Raising a lower bound with T1 and T2 operators, a few at a time: H₅⁻ on a square lattice with spacing 2.40 Å

H₅⁻, on the sites (0,2), (1,2), (2,0), (2,1), (2,2) of a square lattice with spacing 2.40 Å. We keep all 6 electrons, in 5 atom-centred combinations of ROHF/STO-6G orbitals of the triplet. They are 1 = s(H1), 2 = s(H2), 3 = s(H3), 4 = s(H4), 5 = s(H5).

Let a_p and b_p remove an up and a down electron from orbital p, and E_pq = a_p†a_q + b_p†b_q. Then H = Σ h_pq E_pq + ½ Σ (pq|rs) (E_pq E_rs − δ_qr E_ps) is defined by these rounded integrals, with h_pq = h_qp and (pq|rs) = (qp|rs) = (rs|pq). Any others are set to zero. That can drop small repulsion integrals, apart from their mean field, which we add to h. With that and the rounding, this H is only a model of the active space. Energies are in millihartree.
h11 = −978, h22 = −1163, h33 = −978, h44 = −1163, h55 = −1131, h12 = −28, h15 = 2, h24 = −4, h25 = −27, h34 = −28, h35 = 2, h45 = −27
(11|11) = 777, (11|22) = 220, (11|33) = 78, (11|44) = 99, (11|55) = 110, (22|22) = 778, (22|33) = 99, (22|44) = 156, (22|55) = 220, (33|33) = 777, (33|44) = 220, (33|55) = 110, (44|44) = 778, (44|55) = 220, (55|55) = 778
(11|12) = −5, (22|12) = −4, (22|25) = −4, (33|34) = −5, (44|34) = −4, (44|45) = −4, (55|25) = −6, (55|45) = −6

E₀ is the lowest energy of this finite-basis H for N↑ = 4 up and N↓ = 2 down electrons. Write u_p = a_p†a_p and d_p = b_p†b_p for the occupations. ⟨H⟩ is linear in the moments, the expectation values of normal-ordered products, which make up the reduced density matrices (RDMs). As H is real, we can take the state to be real, so that a product and its adjoint have the same moment. Minimizing ⟨H⟩ over all values of the moments that meet a chosen set of necessary conditions is a semidefinite program, and gives a lower bound (the variational 2-RDM method, or bootstrap).

The N-representability conditions that we impose are:
- Sum rules: ⟨(N↑ − 4)X⟩ = ⟨(N↓ − 2)X⟩ = 0, where X is 1, a_p†a_q or b_p†b_q.
- The square O†O has ⟨O†O⟩ ≥ 0 for every real combination O of the operators in a chosen basis, so that their moment matrix ⟨A†B⟩ is positive semidefinite. It has a block for each way of changing N↑ and N↓: a†a (with b†b and 1), a†b, b†a, aa, ba, bb, a†a†, a†b†, b†b†, a, b, a† and b†. Complete blocks give the P (pair), Q (hole pair) and G (particle–hole) conditions.

For a cubic operator O, the three-body terms cancel in the anticommutator {O†, O} = O†O + OO†, which we take as its square. So ⟨{O†, O}⟩ ≥ 0 is one more condition on the same moments (Erdahl). Cubic operators in the basis get blocks of their own, with entries ⟨{A†, B}⟩. The blocks are a†aa (with b†ba), b†bb (with a†ba), a†bb and b†aa, which if complete give the T2 condition, and aaa, baa, bba and bbb, which give T1. As in the T2′ condition, blocks a†aa and b†bb can also take linear operators L′ and L″, through ⟨(O + L′)†(O + L′) + (O + L″)(O + L″)†⟩ ≥ 0.

This H is small enough to diagonalize, so we do that first. To make a trial state, we take the main kets of the exact lowest state, and optimize and round their amplitudes. This trial state, which we don't normalize, gives an upper bound. In its kets, pq creates the singlet pair a_p†b_q† + a_q†b_p†, pp creates a_p†b_p†, and a lone p creates a_p†.
ψ = 50|24 55 1 3⟩ − 44|22 45 1 3⟩ − 44|25 44 1 3⟩ − 42|13 55 2 4⟩ − 35|13 22 4 5⟩ + 35|13 44 2 5⟩ + 29|11 45 2 3⟩ + 29|25 33 1 4⟩ + 22|11 23 4 5⟩ − 22|14 33 2 5⟩ + 10|11 55 3 4⟩ − 10|22 44 1 3⟩ − 10|33 55 1 2⟩ − 5|11 44 3 5⟩ + 5|22 33 1 5⟩ + 4|11 44 2 3⟩ + 4|22 33 1 4⟩ + 4|22 44 1 5⟩ − 4|22 44 3 5⟩ − 4|22 55 1 3⟩ + 4|22 55 3 4⟩ − 4|44 55 1 2⟩ − 4|44 55 1 3⟩ − 3|11 33 2 5⟩ + 3|11 33 4 5⟩ − 3|11 44 2 5⟩ + 3|11 55 2 3⟩ + 3|22 33 4 5⟩ + 3|33 55 1 4⟩ + 2|11 22 3 4⟩ − 2|33 44 1 2⟩
Its energy is U ≈ −3647.193. The orbitals hold 1.10, 1.24, 1.10, 1.24 and 1.32 electrons. By the gap we mean U minus the lower bound, and by a gain or loss a rise or fall of the lower bound. We also use E₀ to judge our progress and decide when to stop.

We start with every linear and quadratic operator in the basis. The bound is then −3665.34.

At each step we look for single operators or small groups that would rule out the current minimizer, and shortlist them, mainly by cheap estimates that use ψ. We try each candidate by solving again, and keep the one that raises the bound most per operator. Those that we show or work through are picked afterwards: the winner, and a sample that favours large gains and violations. Choices are made before rounding, and ties or very near ties are broken arbitrarily. Gains, losses and computed bounds follow from the rounded gaps, so a very small gain or loss shows as zero. Moments, matrix entries, weights and other diagnostics are each rounded from unrounded values, so they can disagree in the last digits, or show as zero when small. Numbers are computed in floating point unless they are called proved. Proved bounds are rounded outwards, and the windows between them come from the printed numbers. By the minimizer we mean the optimal moments, taken near their analytic centre if they aren't unique.

The dual solution is a certificate: it writes ⟨H⟩ as the bound plus nonnegative terms, such as weighted squares. A term's slack is its value in ψ, so the slacks add up to the gap and show where the bound, or ψ, falls short. In a tight certificate, an operator's square can therefore have a large weight only if the operator nearly annihilates ψ. A certificate's split into squares isn't unique, so squares that we quote in different places can come from different splits. If a square averages to −v at the minimizer, forcing it up to zero should raise the bound by about kv²/2, where k is its stiffness. A new operator often gains more than that, since it allows other squares too. One extra solve gives the stiffness of every square: 1/k = gᵀ(∇²Φ)⁻¹g, where g is the gradient of that average with respect to the independent moments, and Φ = −μ Σ log det is the interior-point solver's barrier, summed over the blocks and scalar inequalities, at the central path's point with μ = gap/200.

Step 1. The gap is 18.15. We try 13 candidates, and show 8.
Slack in each block or other part of the certificate, leaving out any that rounds to zero: a†a 16.8, a†b 0.7, bb 0.3, a†b† 0.4.
Terms with most slack, taking at most one from each block: the square of d4 + 0.88 d3 + 0.76 u4 − 2.29 + … with weight 122 has 10.9.
The off-diagonal moments that lower the minimizer's energy most, relative to ψ, are ⟨a1†a2⟩ = 0.088 (0.070 in ψ; coefficient −56 in ⟨H⟩, counting every term with this moment) and ⟨a3†a4⟩ = 0.088 (0.070 in ψ; coefficient −56 in ⟨H⟩).
add | lowest eigenvector of the enlarged matrix | eigenvalue −v | eigenvector's square in ψ | k | kv²/2 | gain
b2b1a1 | b2b1a1 | −0.020 | 0.018 | 1200 | 0.24 | 0.22
b2b1a1, b2b1a2 | 0.7 b2b1a2 − 0.7 b2b1a1 | −0.077 | 0.0039 | 3000 | 8.9 | 4.79
b3b1a1 | b3b1a1 | −0.0052 | 0.020 | 780 | 0.01 | 0.01
b2b1a2 | b2b1a2 | −0.021 | 0.046 | 950 | 0.21 | 0.16
b3b1a3 | b3b1a3 | −0.0052 | 0.020 | 780 | 0.01 | 0.01
b4b3a3 | b4b3a3 | −0.020 | 0.018 | 1200 | 0.24 | 0.22
b4b3a3, b4b3a4 | 0.7 b4b3a4 − 0.7 b4b3a3 | −0.077 | 0.0039 | 3000 | 8.9 | 4.79
b5b4a4, b5b3a5, b5b4a5 | 0.8 b5b4a5 − 0.6 b5b4a4 + 0.2 b5b3a5 | −0.060 | 0.011 | 1900 | 3.4 | 2.32
We keep b2b1a1 and b2b1a2. To see why b2b1a1 and b2b1a2 go together, note that b2b1a1|11 23 4 5⟩ = −b2b1a2|13 22 4 5⟩. These kets have amplitudes 22 and −35 in ψ, so they cancel in b2b1a1 − 0.63 b2b1a2. Its square averages to 0.00057 in ψ, against 0.018 for b2b1a1 alone. The new certificate has b2b1a2 in the square of b2b1a1 − 0.91 b2b1a2, with weight 49.

Step 2. The gap is 13.36. We try 30 candidates, and show 9.
Terms with most slack: the square of d3 + 0.94 d4 + 0.92 u3 − 1.64 + … with weight 53 has 7.7.
(a) The minimizer has ⟨d3⟩ = 0.34 (0.28 in ψ) and ⟨d3d4⟩ = 0.035 (0.063 in ψ). For A = b4b3a4 and B = b4b3a3,
⟨{A†, A}⟩ = 1 − ⟨u4⟩ − ⟨d3⟩ − ⟨d4⟩ + ⟨u4d3⟩ + ⟨u4d4⟩ + ⟨d3d4⟩ = −0.02
⟨{A†, B}⟩ = −⟨a3†a4⟩ + ⟨d3a3†a4⟩ + ⟨d4a3†a4⟩ = 0.06, ⟨{B†, B}⟩ = 1 − ⟨u3⟩ − ⟨d3⟩ − ⟨d4⟩ + ⟨u3d3⟩ + ⟨u3d4⟩ + ⟨d3d4⟩ = −0.02
So O = A − 0.9B has ⟨{O†, O}⟩ = −0.14, against 0.010 in ψ.
Adding b4b3a3 and b4b3a4 would give the enlarged matrix the lowest eigenvalue −0.079, whose eigenvector's square has stiffness 3500, which suggests a gain of 11. They gain 4.97, and separately they gain 0.13 and 0.18.
(b) The minimizer has ⟨d1⟩ = 0.34 (0.28 in ψ) and ⟨a1†a2⟩ = 0.03 (0.07 in ψ; coefficient −56 in ⟨H⟩). For A = b2b1a1, B = b2b1a2 and C = b4b3a1,
⟨{A†, A}⟩ = 1 − ⟨u1⟩ − ⟨d1⟩ − ⟨d2⟩ + ⟨u1d1⟩ + ⟨u1d2⟩ + ⟨d1d2⟩ = 0.0024
⟨{A†, B}⟩ = −⟨a1†a2⟩ + ⟨d1a1†a2⟩ + ⟨d2a1†a2⟩ = 0.0026, ⟨{B†, B}⟩ = 1 − ⟨u2⟩ − ⟨d1⟩ − ⟨d2⟩ + ⟨u2d1⟩ + ⟨u2d2⟩ + ⟨d1d2⟩ = 0.003
⟨{A†, C}⟩ = ⟨b1†b2†b4b3⟩ = −0.0221, ⟨{B†, C}⟩ = 0, ⟨{C†, C}⟩ = 1 − ⟨u1⟩ − ⟨d3⟩ − ⟨d4⟩ + ⟨u1d3⟩ + ⟨u1d4⟩ + ⟨d3d4⟩ = 0.136
So O = A − 0.5B + 0.2C has ⟨{O†, O}⟩ = −0.0029, against 0.0081 in ψ.
Adding b4b3a1 would give eigenvalue −0.0024 and stiffness 2300, so we expect 0.01. It gains 0.02.
Gains from other candidates: b3b1a1 → 0.06; b5b1a1 → 0.15; b4b2a1 → 0.02; b5b2a1 → 0.01; b4b3a2 → 0.02; b4b3a4 → 0.18; b5b4a4 and b5b4a5 → 2.44.
We keep b4b3a3 and b4b3a4. Note that b4b3a3|14 33 2 5⟩ = −b4b3a4|13 44 2 5⟩. These kets have amplitudes −22 and 35 in ψ, so they cancel in b4b3a3 − 0.63 b4b3a4. Its square averages to 0.00057 in ψ, against 0.018 for b4b3a3 alone. The new certificate has b4b3a4 in the square of b4b3a3 − 0.92 b4b3a4, with weight 48.

Step 3. The gap is 8.39. We try 31 candidates, and show 9.
Terms with most slack: the square of d5 + 0.9 u5 + 0.49 d2 − 2.1 + … with weight 64 has 3.4.
Off the diagonal, the energy is lowered most by ⟨a2†a4⟩ = −0.05 (−0.10 in ψ; coefficient −8 in ⟨H⟩) and ⟨b2†b4⟩ = 0.05 (0.01 in ψ; coefficient −8 in ⟨H⟩).
The minimizer has ⟨d1⟩ = 0.34 (0.28 in ψ) and ⟨u1d2⟩ = 0.37 (0.41 in ψ). For A = b2b1a1 and B = b5b4a1,
⟨{A†, A}⟩ = 1 − ⟨u1⟩ − ⟨d1⟩ − ⟨d2⟩ + ⟨u1d1⟩ + ⟨u1d2⟩ + ⟨d1d2⟩ = 0.0050
⟨{A†, B}⟩ = ⟨b1†b2†b5b4⟩ = −0.045, ⟨{B†, B}⟩ = 1 − ⟨u1⟩ − ⟨d4⟩ − ⟨d5⟩ + ⟨u1d4⟩ + ⟨u1d5⟩ + ⟨d4d5⟩ = 0.17
So O = A + 0.3B has ⟨{O†, O}⟩ = −0.0067, against 0.035 in ψ.
Adding b5b4a1 would give eigenvalue −0.0085 and stiffness 580, so we expect 0.02. It gains 0.07.
Other candidates:
add | eigenvector | −v | in ψ | k | kv²/2 | gain
b3b1a1 | 0.9 b3b1a1 − 0.3 b2b1a2 + 0.2 b2b1a1 + … | −0.010 | 0.018 | 920 | 0.05 | 0.05
b3b2a1 | 0.9 b2b1a2 − 0.5 b2b1a1 − 0.2 b3b2a1 + … | −0.0036 | 0.011 | 2500 | 0.02 | 0.03
b4b1a2 | 0.9 b2b1a2 − 0.3 b2b1a1 − 0.2 b4b1a2 + … | −0.0053 | 0.016 | 2300 | 0.03 | 0.07
b5b2a2, b5b2a5 | 0.7 b5b2a2 − 0.7 b5b2a5 − 0.06 b2b1a2 + … | −0.063 | 0.0029 | 2100 | 4.2 | 2.30
b2b1a3 | 0.9 b4b3a3 − 0.4 b4b3a4 + 0.2 b2b1a3 + 0.2 b2b1a2 + … | −0.0073 | 0.010 | 600 | 0.02 | 0.06
b5b4a3, b2b1a4, b3b2a4 | 0.9 b4b3a4 − 0.3 b5b4a3 + 0.2 b3b2a4 + 0.2 b4b3a3 + … | −0.022 | 0.025 | 340 | 0.08 | 0.22
b5b2a4 | 0.9 b4b3a4 − 0.4 b4b3a3 + 0.2 b5b2a4 − 0.04 b2b1a2 + … | −0.0083 | 0.030 | 540 | 0.02 | 0.07
b5b4a4, b5b4a5 | 0.7 b5b4a4 − 0.7 b5b4a5 − 0.06 b4b3a4 + … | −0.063 | 0.0029 | 2100 | 4.2 | 2.30
We keep b5b2a2 and b5b2a5. Note that b5b2a2|22 45 1 3⟩ = −b5b2a5|24 55 1 3⟩. These kets have amplitudes −44 and 50 in ψ, so they cancel in b5b2a2 − 0.88 b5b2a5. Its square averages to 0.0052 in ψ, against 0.074 for b5b2a2 alone. The new certificate has b5b2a5 in the square of b5b2a2 − 0.96 b5b2a5 − 0.1 b2b1a2 − 0.04 b2b1a1, with weight 29.

Step 4. The gap is 6.09. We try 31 candidates, and show 8.
(a) The minimizer has ⟨d1⟩ = 0.34 (0.28 in ψ) and ⟨d3⟩ = 0.32 (0.28 in ψ). For A = b3b1a3, B = b3b2a3 and C = b5b1a3,
⟨{A†, A}⟩ = 1 − ⟨u3⟩ − ⟨d1⟩ − ⟨d3⟩ + ⟨u3d1⟩ + ⟨u3d3⟩ + ⟨d1d3⟩ = −0.019
⟨{A†, B}⟩ = −⟨b1†b2⟩ + ⟨u3b1†b2⟩ + ⟨d3b1†b2⟩ = −0.023, ⟨{B†, B}⟩ = 1 − ⟨u3⟩ − ⟨d2⟩ − ⟨d3⟩ + ⟨u3d2⟩ + ⟨u3d3⟩ + ⟨d2d3⟩ = 0.06
⟨{A†, C}⟩ = −⟨b3†b5⟩ + ⟨u3b3†b5⟩ + ⟨d1b3†b5⟩ = 0.03, ⟨{B†, C}⟩ = ⟨b1†b5†b3b2⟩ = 0.03, ⟨{C†, C}⟩ = 1 − ⟨u3⟩ − ⟨d1⟩ − ⟨d5⟩ + ⟨u3d1⟩ + ⟨u3d5⟩ + ⟨d1d5⟩ = 0.21
So O = A + 0.3B − 0.1C has ⟨{O†, O}⟩ = −0.033, against 0.019 in ψ.
Adding b3b1a3, b5b1a3 and b3b2a3 would give eigenvalue −0.032 and stiffness 990, so we expect 0.51. They gain 0.46, and separately they gain 0.17, 0.01 and 0.02.
(b) The minimizer has ⟨d1⟩ = 0.34 (0.28 in ψ) and ⟨d3⟩ = 0.32 (0.28 in ψ). For A = b3b1a3,
⟨{A†, A}⟩ = 1 − ⟨u3⟩ − ⟨d1⟩ − ⟨d3⟩ + ⟨u3d1⟩ + ⟨u3d3⟩ + ⟨d1d3⟩ = −0.019
So O = A has ⟨{O†, O}⟩ = −0.019, against 0.020 in ψ.
Adding b3b1a3 would give eigenvalue −0.020 and stiffness 930, so we expect 0.19. It gains 0.17.
(c) The minimizer has ⟨d4d5⟩ = 0.08 (0.17 in ψ) and ⟨u5d5⟩ = 0.25 (0.33 in ψ). For A = b5b4a4 and B = b5b4a5,
⟨{A†, A}⟩ = 1 − ⟨u4⟩ − ⟨d4⟩ − ⟨d5⟩ + ⟨u4d4⟩ + ⟨u4d5⟩ + ⟨d4d5⟩ = 0.01
⟨{A†, B}⟩ = −⟨a4†a5⟩ + ⟨d4a4†a5⟩ + ⟨d5a4†a5⟩ = 0.079, ⟨{B†, B}⟩ = 1 − ⟨u5⟩ − ⟨d4⟩ − ⟨d5⟩ + ⟨u5d4⟩ + ⟨u5d5⟩ + ⟨d4d5⟩ = 0.02
So O = A − B has ⟨{O†, O}⟩ = −0.13, against 0.007 in ψ.
Adding b5b4a4 and b5b4a5 would give eigenvalue −0.067 and stiffness 2800, so we expect 6.3, except that a gain can't exceed the gap. They gain 3.16, and separately they gain 0.13 and 0.03.
Gains from other candidates: b4b1a2 → 0.16; b5b1a2 → 0.19; b3b2a4 → 0.03; b5b1a5 → 0.17; b3b2a5 → 0.07.
We keep b5b4a4 and b5b4a5. Note that b5b4a4|25 44 1 3⟩ = −b5b4a5|24 55 1 3⟩. These kets have amplitudes −44 and 50 in ψ, so they cancel in b5b4a4 − 0.88 b5b4a5. Its square averages to 0.0052 in ψ, against 0.074 for b5b4a4 alone. The new certificate has b5b4a5 in the square of b2b1a1 − 0.86 b2b1a2 − 0.85 b5b4a4 + 0.78 b5b4a5 + 0.05 b5b2a5 + …, with weight 50, and its cross terms with b5b4a5 supply −4.0 of the coefficient −8 of ⟨b2†b4⟩ in ⟨H⟩.

Step 5. The gap is 2.930. We try 29 candidates, and show 6.
Off the diagonal, the energy is lowered most by ⟨b2†b4⟩ = 0.07 (0.01 in ψ; coefficient −8 in ⟨H⟩) and ⟨a2†a4⟩ = −0.05 (−0.10 in ψ; coefficient −8 in ⟨H⟩).
The minimizer has ⟨d2d5⟩ = 0.12 (0.17 in ψ) and ⟨u2d5⟩ = 0.37 (0.43 in ψ). For A = b5b2a2, B = b5b2a5, C = b2b1a2 and D = b4b3a2,
⟨{A†, A}⟩ = 1 − ⟨u2⟩ − ⟨d2⟩ − ⟨d5⟩ + ⟨u2d2⟩ + ⟨u2d5⟩ + ⟨d2d5⟩ = 0.05283
⟨{A†, B}⟩ = −⟨a2†a5⟩ + ⟨d2a2†a5⟩ + ⟨d5a2†a5⟩ = 0.05675, ⟨{B†, B}⟩ = 1 − ⟨u5⟩ − ⟨d2⟩ − ⟨d5⟩ + ⟨u5d2⟩ + ⟨u5d5⟩ + ⟨d2d5⟩ = 0.06165
⟨{A†, C}⟩ = ⟨b1†b5⟩ − ⟨u2b1†b5⟩ − ⟨d2b1†b5⟩ = 0.0044, ⟨{B†, C}⟩ = −⟨a2†b1†b5a5⟩ = 0.0028, ⟨{C†, C}⟩ = 1 − ⟨u2⟩ − ⟨d1⟩ − ⟨d2⟩ + ⟨u2d1⟩ + ⟨u2d2⟩ + ⟨d1d2⟩ = 0.010
⟨{A†, D}⟩ = ⟨b2†b5†b4b3⟩ = 0.0118, ⟨{B†, D}⟩ = 0, ⟨{C†, D}⟩ = ⟨b1†b2†b4b3⟩ = −0.007, ⟨{D†, D}⟩ = 1 − ⟨u2⟩ − ⟨d3⟩ − ⟨d4⟩ + ⟨u2d3⟩ + ⟨u2d4⟩ + ⟨d3d4⟩ = 0.192
So O = A − 0.9B − 0.2C − 0.07D has ⟨{O†, O}⟩ = −0.00064, against 0.0063 in ψ.
Adding b4b3a2 would give eigenvalue −0.00069 and stiffness 24000, so we expect 0.006. It gains 0.021.
Other candidates:
add | eigenvector | −v | in ψ | k | kv²/2 | gain
b3b1a1 | 0.8 b3b1a1 + 0.5 b2b1a1 − 0.4 b2b1a2 + … | −0.012 | 0.012 | 830 | 0.060 | 0.078
b4b2a1, b5b2a1, b5b4a1 | 0.9 b2b1a2 − 0.3 b5b2a1 − 0.3 b4b2a1 − 0.1 b5b4a1 + … | −0.023 | 0.012 | 490 | 0.13 | 0.178
b5b1a2 | 0.6 b5b2a5 − 0.6 b5b2a2 + 0.5 b2b1a2 − 0.2 b5b1a2 + … | −0.0069 | 0.0053 | 3000 | 0.071 | 0.164
b5b1a2, b3b2a5, b5b3a5 | 0.5 b5b2a5 + 0.5 b5b4a4 − 0.5 b5b4a5 − 0.3 b5b3a5 + … | −0.017 | 0.0078 | 1600 | 0.23 | 0.557
b3b2a5, b5b3a5 | 0.6 b5b4a4 − 0.6 b5b4a5 − 0.4 b5b3a5 + 0.3 b5b2a5 + … | −0.014 | 0.011 | 1100 | 0.11 | 0.246
We keep b5b1a2, b3b2a5 and b5b3a5. The new certificate has b5b1a2 in the square of b5b2a5 − 0.95 b5b2a2 − 0.86 b4b3a3 − 0.17 b5b1a2 + …, with weight 31, and its cross terms with b5b1a2 supply −10 of the coefficient −56 of ⟨b1†b2⟩ in ⟨H⟩.

Step 6. The gap is 2.373. We try 29 candidates, and show 7.
Terms with most slack: the square of u3 + 0.89 u4 + 0.83 d3 − 2.64 + … with weight 50 has 1.3.
(a) The minimizer has ⟨d3⟩ = 0.35 (0.28 in ψ). For A = b4b3a4, B = b4b2a3, C = b5b4a3 and D = b5b1a4,
⟨{A†, A}⟩ = 1 − ⟨u4⟩ − ⟨d3⟩ − ⟨d4⟩ + ⟨u4d3⟩ + ⟨u4d4⟩ + ⟨d3d4⟩ = 0.016
⟨{A†, B}⟩ = ⟨a3†b2†b3a4⟩ = −0.070, ⟨{B†, B}⟩ = 1 − ⟨u3⟩ − ⟨d2⟩ − ⟨d4⟩ + ⟨u3d2⟩ + ⟨u3d4⟩ + ⟨d2d4⟩ = 0.21
⟨{A†, C}⟩ = −⟨a3†b5†b3a4⟩ = 0.061, ⟨{B†, C}⟩ = ⟨b2†b5⟩ − ⟨u3b2†b5⟩ − ⟨d4b2†b5⟩ = −0.02, ⟨{C†, C}⟩ = 1 − ⟨u3⟩ − ⟨d4⟩ − ⟨d5⟩ + ⟨u3d4⟩ + ⟨u3d5⟩ + ⟨d4d5⟩ = 0.20
⟨{A†, D}⟩ = ⟨b1†b5†b4b3⟩ = 0.025, ⟨{B†, D}⟩ = 0, ⟨{C†, D}⟩ = ⟨a3†b4†b1a4⟩ = 0.01, ⟨{D†, D}⟩ = 1 − ⟨u4⟩ − ⟨d1⟩ − ⟨d5⟩ + ⟨u4d1⟩ + ⟨u4d5⟩ + ⟨d1d5⟩ = 0.22
So O = A + 0.3B − 0.2C − 0.1D has ⟨{O†, O}⟩ = −0.024, against 0.025 in ψ.
Adding b4b2a3, b5b4a3 and b5b1a4 would give eigenvalue −0.026 and stiffness 620, so we expect 0.21. They gain 0.275, and separately they gain 0.186, 0.149 and 0.068.
(b) The minimizer has ⟨d3⟩ = 0.35 (0.28 in ψ). For A = b4b3a4, B = b4b3a3 and C = b4b2a3,
⟨{A†, A}⟩ = 1 − ⟨u4⟩ − ⟨d3⟩ − ⟨d4⟩ + ⟨u4d3⟩ + ⟨u4d4⟩ + ⟨d3d4⟩ = 0.016
⟨{A†, B}⟩ = −⟨a3†a4⟩ + ⟨d3a3†a4⟩ + ⟨d4a3†a4⟩ = 0.013, ⟨{B†, B}⟩ = 1 − ⟨u3⟩ − ⟨d3⟩ − ⟨d4⟩ + ⟨u3d3⟩ + ⟨u3d4⟩ + ⟨d3d4⟩ = 0.011
⟨{A†, C}⟩ = ⟨a3†b2†b3a4⟩ = −0.070, ⟨{B†, C}⟩ = −⟨b2†b3⟩ + ⟨u3b2†b3⟩ + ⟨d4b2†b3⟩ = −0.009, ⟨{C†, C}⟩ = 1 − ⟨u3⟩ − ⟨d2⟩ − ⟨d4⟩ + ⟨u3d2⟩ + ⟨u3d4⟩ + ⟨d2d4⟩ = 0.21
So O = A − 0.5B + 0.3C has ⟨{O†, O}⟩ = −0.015, against 0.016 in ψ.
Adding b4b2a3 would give eigenvalue −0.013 and stiffness 1400, so we expect 0.12. It gains 0.186.
Gains from other candidates: b4b2a1 → 0.033; b3b1a3 → 0.134; b5b2a3 → 0.022; b5b4a3 → 0.149; b4b3a5 → 0.028.
We keep b4b2a3, which takes three electrons from s(H2), s(H3) and s(H4).

Step 7. The gap is 2.187. We try 30 candidates, and show 12.
Slack by part: a†a 1.36, a†b 0.23, bb 0.11, a†b† 0.14, bba 0.35.
(a) The minimizer has ⟨u5d5⟩ = 0.27 (0.33 in ψ) and ⟨d4d5⟩ = 0.133 (0.165 in ψ). For A = b5b4a5, B = b5b4a4, C = b5b1a5 and D = b4b1a5,
⟨{A†, A}⟩ = 1 − ⟨u5⟩ − ⟨d4⟩ − ⟨d5⟩ + ⟨u5d4⟩ + ⟨u5d5⟩ + ⟨d4d5⟩ = 0.0689
⟨{A†, B}⟩ = −⟨a4†a5⟩ + ⟨d4a4†a5⟩ + ⟨d5a4†a5⟩ = 0.0609, ⟨{B†, B}⟩ = 1 − ⟨u4⟩ − ⟨d4⟩ − ⟨d5⟩ + ⟨u4d4⟩ + ⟨u4d5⟩ + ⟨d4d5⟩ = 0.057
⟨{A†, C}⟩ = −⟨b1†b4⟩ + ⟨u5b1†b4⟩ + ⟨d5b1†b4⟩ = 0.0189, ⟨{B†, C}⟩ = ⟨a4†b4†b1a5⟩ = −0.004, ⟨{C†, C}⟩ = 1 − ⟨u5⟩ − ⟨d1⟩ − ⟨d5⟩ + ⟨u5d1⟩ + ⟨u5d5⟩ + ⟨d1d5⟩ = 0.065
⟨{A†, D}⟩ = ⟨b1†b5⟩ − ⟨u5b1†b5⟩ − ⟨d4b1†b5⟩ = −0.052, ⟨{B†, D}⟩ = −⟨a4†b5†b1a5⟩ = −0.031, ⟨{C†, D}⟩ = −⟨b4†b5⟩ + ⟨u5b4†b5⟩ + ⟨d1b4†b5⟩ = 0.056, ⟨{D†, D}⟩ = 1 − ⟨u5⟩ − ⟨d1⟩ − ⟨d4⟩ + ⟨u5d1⟩ + ⟨u5d4⟩ + ⟨d1d4⟩ = 0.22
So O = A − 0.9B − 0.5C + 0.2D has ⟨{O†, O}⟩ = −0.013, against 0.024 in ψ.
Adding b4b1a5 and b5b1a5 would give eigenvalue −0.012 and stiffness 970, so we expect 0.070. They gain 0.177, and separately they gain 0.054 and 0.063.
(b) The minimizer has ⟨d4d5⟩ = 0.133 (0.165 in ψ) and ⟨u4d5⟩ = 0.38 (0.43 in ψ). For A = b5b4a4, B = b5b4a5 and C = b5b1a5,
⟨{A†, A}⟩ = 1 − ⟨u4⟩ − ⟨d4⟩ − ⟨d5⟩ + ⟨u4d4⟩ + ⟨u4d5⟩ + ⟨d4d5⟩ = 0.0568
⟨{A†, B}⟩ = −⟨a4†a5⟩ + ⟨d4a4†a5⟩ + ⟨d5a4†a5⟩ = 0.0609, ⟨{B†, B}⟩ = 1 − ⟨u5⟩ − ⟨d4⟩ − ⟨d5⟩ + ⟨u5d4⟩ + ⟨u5d5⟩ + ⟨d4d5⟩ = 0.0689
⟨{A†, C}⟩ = ⟨a4†b4†b1a5⟩ = −0.0040, ⟨{B†, C}⟩ = −⟨b1†b4⟩ + ⟨u5b1†b4⟩ + ⟨d5b1†b4⟩ = 0.0189, ⟨{C†, C}⟩ = 1 − ⟨u5⟩ − ⟨d1⟩ − ⟨d5⟩ + ⟨u5d1⟩ + ⟨u5d5⟩ + ⟨d1d5⟩ = 0.065
So O = A − 0.9B + 0.3C has ⟨{O†, O}⟩ = −0.0038, against 0.013 in ψ.
Adding b5b1a5 would give eigenvalue −0.0043 and stiffness 2300, so we expect 0.021. It gains 0.063.
Gains from other candidates: b5b1a1 → 0.050; b5b2a1, b4b1a5 and b5b1a5 → 0.228; b5b2a1 and b5b1a5 → 0.113; b4b1a2 → 0.071; b4b2a2 → 0.062; b3b1a3 → 0.081; b5b1a3 → 0.045; b5b3a3 → 0.038; b5b4a3 → 0.028; b3b1a5, b4b1a5 and b5b1a5 → 0.216.
We keep b4b1a5 and b5b1a5.

Step 8. The gap is 2.010. We try 30 candidates, and show 8.
(a) The minimizer has ⟨d3⟩ = 0.34 (0.28 in ψ). For A = b4b3a4, B = b4b2a3 and C = b5b3a4,
⟨{A†, A}⟩ = 1 − ⟨u4⟩ − ⟨d3⟩ − ⟨d4⟩ + ⟨u4d3⟩ + ⟨u4d4⟩ + ⟨d3d4⟩ = 0.0196
⟨{A†, B}⟩ = ⟨a3†b2†b3a4⟩ = −0.054, ⟨{B†, B}⟩ = 1 − ⟨u3⟩ − ⟨d2⟩ − ⟨d4⟩ + ⟨u3d2⟩ + ⟨u3d4⟩ + ⟨d2d4⟩ = 0.21
⟨{A†, C}⟩ = −⟨b4†b5⟩ + ⟨u4b4†b5⟩ + ⟨d3b4†b5⟩ = 0.049, ⟨{B†, C}⟩ = 0, ⟨{C†, C}⟩ = 1 − ⟨u4⟩ − ⟨d3⟩ − ⟨d5⟩ + ⟨u4d3⟩ + ⟨u4d5⟩ + ⟨d3d5⟩ = 0.20
So O = A + 0.2B − 0.2C has ⟨{O†, O}⟩ = −0.0052, against 0.020 in ψ.
Adding b5b3a4 would give eigenvalue −0.0090 and stiffness 1200, so we expect 0.049. It gains 0.089.
(b) The minimizer has ⟨d1⟩ = 0.300 (0.279 in ψ) and ⟨u2⟩ = 0.795 (0.781 in ψ). For A = b2b1a2, B = b5b2a1 and C = b5b1a5,
⟨{A†, A}⟩ = 1 − ⟨u2⟩ − ⟨d1⟩ − ⟨d2⟩ + ⟨u2d1⟩ + ⟨u2d2⟩ + ⟨d1d2⟩ = 0.0132
⟨{A†, B}⟩ = −⟨a1†b5†b1a2⟩ = 0.048, ⟨{B†, B}⟩ = 1 − ⟨u1⟩ − ⟨d2⟩ − ⟨d5⟩ + ⟨u1d2⟩ + ⟨u1d5⟩ + ⟨d2d5⟩ = 0.180
⟨{A†, C}⟩ = ⟨a2†b2†b5a5⟩ = 0.002, ⟨{B†, C}⟩ = ⟨a1†b2†b1a5⟩ = −0.063, ⟨{C†, C}⟩ = 1 − ⟨u5⟩ − ⟨d1⟩ − ⟨d5⟩ + ⟨u5d1⟩ + ⟨u5d5⟩ + ⟨d1d5⟩ = 0.065
So O = A − 0.4B − 0.4C has ⟨{O†, O}⟩ = −0.0078, against 0.020 in ψ.
Adding b5b2a1 would give eigenvalue −0.010 and stiffness 550, so we expect 0.028. It gains 0.051.
Gains from other candidates: b4b1a1 → 0.015; b5b1a1 → 0.081; b4b2a1 → 0.083; b5b3a3 → 0.036; b3b1a4 → 0.017; b2b1a5 → 0.071.
We keep b5b3a4, which takes three electrons from s(H3), s(H4) and s(H5). The new certificate has b5b3a4 in the square of b2b1a1 − 0.89 b2b1a2 − 0.75 b5b4a5 − 0.74 b4b3a4 + 0.15 b5b3a4 + …, with weight 24, and its cross terms with b5b3a4 supply −5.3 of the coefficient −8 of ⟨u4b4†b5⟩ in ⟨H⟩.

Step 9. The gap is 1.921. We try 31 candidates, and show 12.
(a) The minimizer has ⟨d1⟩ = 0.32 (0.28 in ψ) and ⟨a1†a2⟩ = 0.047 (0.070 in ψ; coefficient −56 in ⟨H⟩). For A = b2b1a1, B = b2b1a2, C = b5b1a1 and D = b5b1a5,
⟨{A†, A}⟩ = 1 − ⟨u1⟩ − ⟨d1⟩ − ⟨d2⟩ + ⟨u1d1⟩ + ⟨u1d2⟩ + ⟨d1d2⟩ = 0.0075
⟨{A†, B}⟩ = −⟨a1†a2⟩ + ⟨d1a1†a2⟩ + ⟨d2a1†a2⟩ = 0.0098, ⟨{B†, B}⟩ = 1 − ⟨u2⟩ − ⟨d1⟩ − ⟨d2⟩ + ⟨u2d1⟩ + ⟨u2d2⟩ + ⟨d1d2⟩ = 0.014
⟨{A†, C}⟩ = −⟨b2†b5⟩ + ⟨u1b2†b5⟩ + ⟨d1b2†b5⟩ = −0.0066, ⟨{B†, C}⟩ = ⟨a1†b5†b2a2⟩ = 0.0106, ⟨{C†, C}⟩ = 1 − ⟨u1⟩ − ⟨d1⟩ − ⟨d5⟩ + ⟨u1d1⟩ + ⟨u1d5⟩ + ⟨d1d5⟩ = 0.047
⟨{A†, D}⟩ = ⟨a1†b2†b5a5⟩ = −0.003, ⟨{B†, D}⟩ = ⟨a2†b2†b5a5⟩ = 0.002, ⟨{C†, D}⟩ = −⟨a1†a5⟩ + ⟨d1a1†a5⟩ + ⟨d5a1†a5⟩ = −0.039, ⟨{D†, D}⟩ = 1 − ⟨u5⟩ − ⟨d1⟩ − ⟨d5⟩ + ⟨u5d1⟩ + ⟨u5d5⟩ + ⟨d1d5⟩ = 0.073
So O = A − 0.8B + 0.6C + 0.3D has ⟨{O†, O}⟩ = −0.011, against 0.0021 in ψ.
Adding b5b1a1 would give eigenvalue −0.0061 and stiffness 2100, so we expect 0.039. It gains 0.107.
(b) The minimizer has ⟨d3⟩ = 0.32 (0.28 in ψ) and ⟨d1⟩ = 0.32 (0.28 in ψ). For A = b3b1a3,
⟨{A†, A}⟩ = 1 − ⟨u3⟩ − ⟨d1⟩ − ⟨d3⟩ + ⟨u3d1⟩ + ⟨u3d3⟩ + ⟨d1d3⟩ = −0.0032
So O = A has ⟨{O†, O}⟩ = −0.0032, against 0.020 in ψ.
Adding b3b1a3 would give eigenvalue −0.0061 and stiffness 620, so we expect 0.012. It gains 0.027.
(c) The minimizer has ⟨d1⟩ = 0.32 (0.28 in ψ). For A = b2b1a2, B = b5b2a1 and C = b5b1a5,
⟨{A†, A}⟩ = 1 − ⟨u2⟩ − ⟨d1⟩ − ⟨d2⟩ + ⟨u2d1⟩ + ⟨u2d2⟩ + ⟨d1d2⟩ = 0.014
⟨{A†, B}⟩ = −⟨a1†b5†b1a2⟩ = 0.052, ⟨{B†, B}⟩ = 1 − ⟨u1⟩ − ⟨d2⟩ − ⟨d5⟩ + ⟨u1d2⟩ + ⟨u1d5⟩ + ⟨d2d5⟩ = 0.189
⟨{A†, C}⟩ = ⟨a2†b2†b5a5⟩ = 0.002, ⟨{B†, C}⟩ = ⟨a1†b2†b1a5⟩ = −0.069, ⟨{C†, C}⟩ = 1 − ⟨u5⟩ − ⟨d1⟩ − ⟨d5⟩ + ⟨u5d1⟩ + ⟨u5d5⟩ + ⟨d1d5⟩ = 0.073
So O = A − 0.4B − 0.4C has ⟨{O†, O}⟩ = −0.0094, against 0.020 in ψ.
Adding b5b2a1 would give eigenvalue −0.013 and stiffness 560, so we expect 0.047. It gains 0.079.
Gains from other candidates: b3b1a1 → 0.019; b3b2a1 → 0.047; b4b2a1 → 0.095; b5b4a1 → 0.018; b3b1a2 → 0.026; b5b3a2 → 0.025; b5b3a3 → 0.087; b3b1a4, b5b1a4 and b3b2a4 → 0.104; b3b1a5 → 0.054.
We keep b5b1a1, which takes three electrons from s(H1) and s(H5). The new certificate has b5b1a1 in the square of b2b1a1 − 0.94 b2b1a2 − 0.88 b4b3a4 + 0.14 b5b1a1 + …, with weight 39, and its cross terms with b5b1a1 supply −11 of the coefficient −54 of ⟨b2†b5⟩ in ⟨H⟩.

Step 10. The gap is 1.814. We try 29 candidates, and show 8.
Off the diagonal, the energy is lowered most by ⟨b2†b4⟩ = 0.041 (0.013 in ψ; coefficient −8 in ⟨H⟩), ⟨a2†a4⟩ = −0.072 (−0.100 in ψ; coefficient −8 in ⟨H⟩) and ⟨b1†b5⟩ = 0.030 (0.048 in ψ; coefficient 4 in ⟨H⟩).
add | eigenvector | −v | in ψ | k | kv²/2 | gain
b3b1a1 | 0.8 b3b1a1 + 0.5 b2b1a1 − 0.3 b2b1a2 − 0.09 b5b1a2 + … | −0.0081 | 0.013 | 730 | 0.024 | 0.040
b4b2a1 | 0.9 b2b1a2 − 0.3 b4b2a1 − 0.2 b5b1a2 + 0.2 b5b2a2 + … | −0.012 | 0.016 | 950 | 0.068 | 0.082
b3b1a3 | 0.8 b3b1a3 − 0.5 b4b3a3 + 0.1 b5b3a4 − 0.1 b4b2a3 + … | −0.0075 | 0.013 | 700 | 0.020 | 0.036
b4b1a3 | 0.7 b4b3a4 + 0.4 b4b3a3 + 0.4 b5b4a4 + 0.1 b4b1a3 + … | −0.0014 | 0.011 | 2600 | 0.003 | 0.016
b2b1a4 | 0.6 b5b4a4 − 0.6 b5b4a5 + 0.4 b2b1a2 − 0.1 b2b1a4 + … | −0.0012 | 0.0046 | 5500 | 0.004 | 0.015
b2b1a5 | 0.6 b2b1a2 − 0.4 b5b1a2 + 0.4 b2b1a5 − 0.3 b5b4a5 + … | −0.013 | 0.0032 | 710 | 0.060 | 0.119
b3b1a5 | 0.5 b5b2a2 − 0.3 b5b4a4 − 0.3 b5b2a5 + 0.3 b3b1a5 + … | −0.0043 | 0.0029 | 3900 | 0.036 | 0.057
b4b3a5 | 0.6 b4b3a4 − 0.4 b5b3a4 + 0.3 b5b2a2 + 0.3 b4b3a5 + … | −0.0073 | 0.0035 | 700 | 0.019 | 0.051
We keep b2b1a5, which takes three electrons from s(H1), s(H2) and s(H5).

Step 11. The gap is 1.695. We try 29 candidates, and show 11.
(a) The minimizer has ⟨d1⟩ = 0.34 (0.28 in ψ). For A = b3b1a1,
⟨{A†, A}⟩ = 1 − ⟨u1⟩ − ⟨d1⟩ − ⟨d3⟩ + ⟨u1d1⟩ + ⟨u1d3⟩ + ⟨d1d3⟩ = −0.0051
So O = A has ⟨{O†, O}⟩ = −0.0051, against 0.020 in ψ.
Adding b3b1a1 would give eigenvalue −0.0093 and stiffness 710, so we expect 0.031. It gains 0.050.
(b) The minimizer has ⟨d3⟩ = 0.295 (0.279 in ψ) and ⟨d4a4†a5⟩ = 0.074 (0.104 in ψ; coefficient −8 in ⟨H⟩). For A = b4b3a4, B = b5b3a4, C = b4b3a5 and D = b5b3a5,
⟨{A†, A}⟩ = 1 − ⟨u4⟩ − ⟨d3⟩ − ⟨d4⟩ + ⟨u4d3⟩ + ⟨u4d4⟩ + ⟨d3d4⟩ = 0.0166
⟨{A†, B}⟩ = −⟨b4†b5⟩ + ⟨u4b4†b5⟩ + ⟨d3b4†b5⟩ = 0.0313, ⟨{B†, B}⟩ = 1 − ⟨u4⟩ − ⟨d3⟩ − ⟨d5⟩ + ⟨u4d3⟩ + ⟨u4d5⟩ + ⟨d3d5⟩ = 0.170
⟨{A†, C}⟩ = −⟨a4†a5⟩ + ⟨d3a4†a5⟩ + ⟨d4a4†a5⟩ = −0.0069, ⟨{B†, C}⟩ = ⟨a4†b5†b4a5⟩ = 0.1188, ⟨{C†, C}⟩ = 1 − ⟨u5⟩ − ⟨d3⟩ − ⟨d4⟩ + ⟨u5d3⟩ + ⟨u5d4⟩ + ⟨d3d4⟩ = 0.165
⟨{A†, D}⟩ = ⟨a4†b4†b5a5⟩ = 0.0023, ⟨{B†, D}⟩ = −⟨a4†a5⟩ + ⟨d3a4†a5⟩ + ⟨d5a4†a5⟩ = −0.0061, ⟨{C†, D}⟩ = −⟨b4†b5⟩ + ⟨u5b4†b5⟩ + ⟨d3b4†b5⟩ = 0.029, ⟨{D†, D}⟩ = 1 − ⟨u5⟩ − ⟨d3⟩ − ⟨d5⟩ + ⟨u5d3⟩ + ⟨u5d5⟩ + ⟨d3d5⟩ = 0.062
So O = A − 0.5B + 0.4C − 0.3D has ⟨{O†, O}⟩ = −0.0034, against 0.011 in ψ.
Adding b4b3a5 would give eigenvalue −0.0088 and stiffness 800, so we expect 0.031. It gains 0.081.
(c) The minimizer has ⟨d1⟩ = 0.34 (0.28 in ψ). For A = b2b1a2, B = b4b2a1 and C = b5b1a2,
⟨{A†, A}⟩ = 1 − ⟨u2⟩ − ⟨d1⟩ − ⟨d2⟩ + ⟨u2d1⟩ + ⟨u2d2⟩ + ⟨d1d2⟩ = 0.0241
⟨{A†, B}⟩ = −⟨a1†b4†b1a2⟩ = 0.065, ⟨{B†, B}⟩ = 1 − ⟨u1⟩ − ⟨d2⟩ − ⟨d4⟩ + ⟨u1d2⟩ + ⟨u1d4⟩ + ⟨d2d4⟩ = 0.214
⟨{A†, C}⟩ = −⟨b2†b5⟩ + ⟨u2b2†b5⟩ + ⟨d1b2†b5⟩ = 0.044, ⟨{B†, C}⟩ = 0, ⟨{C†, C}⟩ = 1 − ⟨u2⟩ − ⟨d1⟩ − ⟨d5⟩ + ⟨u2d1⟩ + ⟨u2d5⟩ + ⟨d1d5⟩ = 0.21
So O = A − 0.3B − 0.2C has ⟨{O†, O}⟩ = −0.0048, against 0.019 in ψ.
Adding b4b2a1 would give eigenvalue −0.0073 and stiffness 1200, so we expect 0.032. It gains 0.054.
Gains from other candidates: b3b1a1, b4b3a1 and b5b3a1 → 0.176; b3b1a2 → 0.033; b5b3a2 → 0.010; b4b1a3 → 0.014; b5b1a3 → 0.044; b5b1a4 → 0.044; b3b2a4 → 0.016; b3b1a5 → 0.061.
We keep b4b3a5, which takes three electrons from s(H3), s(H4) and s(H5).

Step 12. The gap is 1.614. We try 29 candidates, and show 8.
Slack by part: a†a 0.86, a†b 0.22, bb 0.08, a†b† 0.13, bba 0.32.
add | eigenvector | −v | in ψ | k | kv²/2 | gain
b3b1a1 | 0.8 b3b1a1 + 0.5 b2b1a1 − 0.3 b2b1a2 + 0.1 b5b1a1 + … | −0.0095 | 0.013 | 670 | 0.030 | 0.051
b3b1a1, b3b1a3 | 0.7 b3b1a1 + 0.6 b3b1a3 + 0.3 b2b1a1 − 0.2 b2b1a2 + … | −0.014 | 0.0015 | 560 | 0.055 | 0.103
b3b1a2 | 0.6 b2b1a1 + 0.4 b5b2a2 + 0.4 b2b1a2 − 0.2 b3b1a2 + … | −0.0032 | 0.0060 | 2900 | 0.015 | 0.035
b5b1a3 | 0.6 b4b3a3 + 0.5 b5b2a2 − 0.5 b5b2a5 − 0.08 b5b1a3 + … | −0.00051 | 0.0020 | 15000 | 0.002 | 0.014
b5b3a3 | 0.7 b4b3a3 + 0.5 b5b3a3 + 0.3 b5b3a5 − 0.2 b4b3a4 + … | −0.0069 | 0.00064 | 1100 | 0.026 | 0.096
b5b4a3 | 0.5 b4b3a3 − 0.5 b5b3a5 + 0.4 b4b3a4 − 0.4 b5b4a3 + … | −0.0039 | 0.0036 | 770 | 0.006 | 0.019
b3b1a4 | 0.6 b4b3a3 + 0.5 b4b3a4 + 0.4 b5b4a4 + 0.2 b3b1a4 + … | −0.0029 | 0.0069 | 1600 | 0.007 | 0.022
b3b1a5 | 0.5 b5b2a2 − 0.4 b5b2a5 − 0.4 b5b4a4 + 0.3 b3b1a5 + … | −0.0048 | 0.00074 | 2700 | 0.031 | 0.074
We keep b5b3a3, which takes three electrons from s(H3) and s(H5).

In tables, O combines the new operators, and perhaps some already in the basis, so that its square has a negative average at the minimizer.

Steps 13 to 15, showing only what we keep:
step | gap | add | O | ⟨{O†, O}⟩ | in ψ | gain
13 | 1.518 | b3b1a1, b3b1a3 | b3b1a1 + b3b1a3 | −0.023 | 0.0049 | 0.157
14 | 1.361 | b4b2a1, b3b1a2 | b2b1a2 − 0.3 b4b2a1 − 0.2 b3b1a2 − 0.2 b5b1a2 | −0.010 | 0.011 | 0.161
15 | 1.200 | b3b1a4 | b4b3a4 + 0.3 b4b2a3 − 0.3 b5b3a4 + 0.2 b3b1a4 + 0.2 b5b4a4 | −0.0044 | 0.010 | 0.126

With 24 operators added, the bound is −3648.267 and the gap is 1.074. We stop here, because little is left to gain in this way.

To judge what completing one block would gain, we can add up kv²/2 over the negative eigenvectors that it would have at the last minimizer:
block | lowest eigenvalue | Σ kv²/2 | gain
a†aa | −0.010 | 0.23 | 0.465
b†bb | −0.013 | 0.38 | 0.723
a†bb | 0.0086 | 0 | 0.000
b†aa | 0.044 | 0 | 0.000
aaa | 0.21 | 0 | 0.000
baa | 0.0019 | 0 | 0.000
bba | −0.014 | 0.39 | 0.804
bbb | 0 | 0 | 0.000
Completing every cubic block would leave a gap of 0.262.

The sum-of-squares certificate for the conditions that we chose, rounded to rational numbers and verified in exact arithmetic, proves E₀ ≥ −3648.268. These are some of its main squares:
weight | operator | slack
16 | u4 + 0.97 u3 + 0.79 d4 − 2.79 + … | 0.23
59 | b4b3a3 − 0.67 b4b3a4 + 0.53 b2b1a1 − 0.21 b2b1a2 + … | 0.03
50 | b2b1a2 − 0.66 b2b1a1 + 0.34 b5b4a4 + 0.32 b4b3a4 + … | 0.13
34 | b5b2a2 − 0.86 b5b2a5 + 0.33 b4b3a4 + 0.13 b3b1a1 + … | 0.06
31 | b5b4a4 − 0.93 b5b4a5 − 0.27 b4b3a4 − 0.17 b3b1a3 + … | 0.08
21 | b2b1a1 + 0.85 b4b3a4 − 0.3 b5b3a4 + 0.29 b3b1a3 + … | 0.09

With the trial state, we have proved −3648.268 ≤ E₀ ≤ −3647.192, a window of 1.076. Our earlier diagonalization gave E₀ ≈ −3647.455, so the lower bound is off by 0.813 and the upper by 0.263.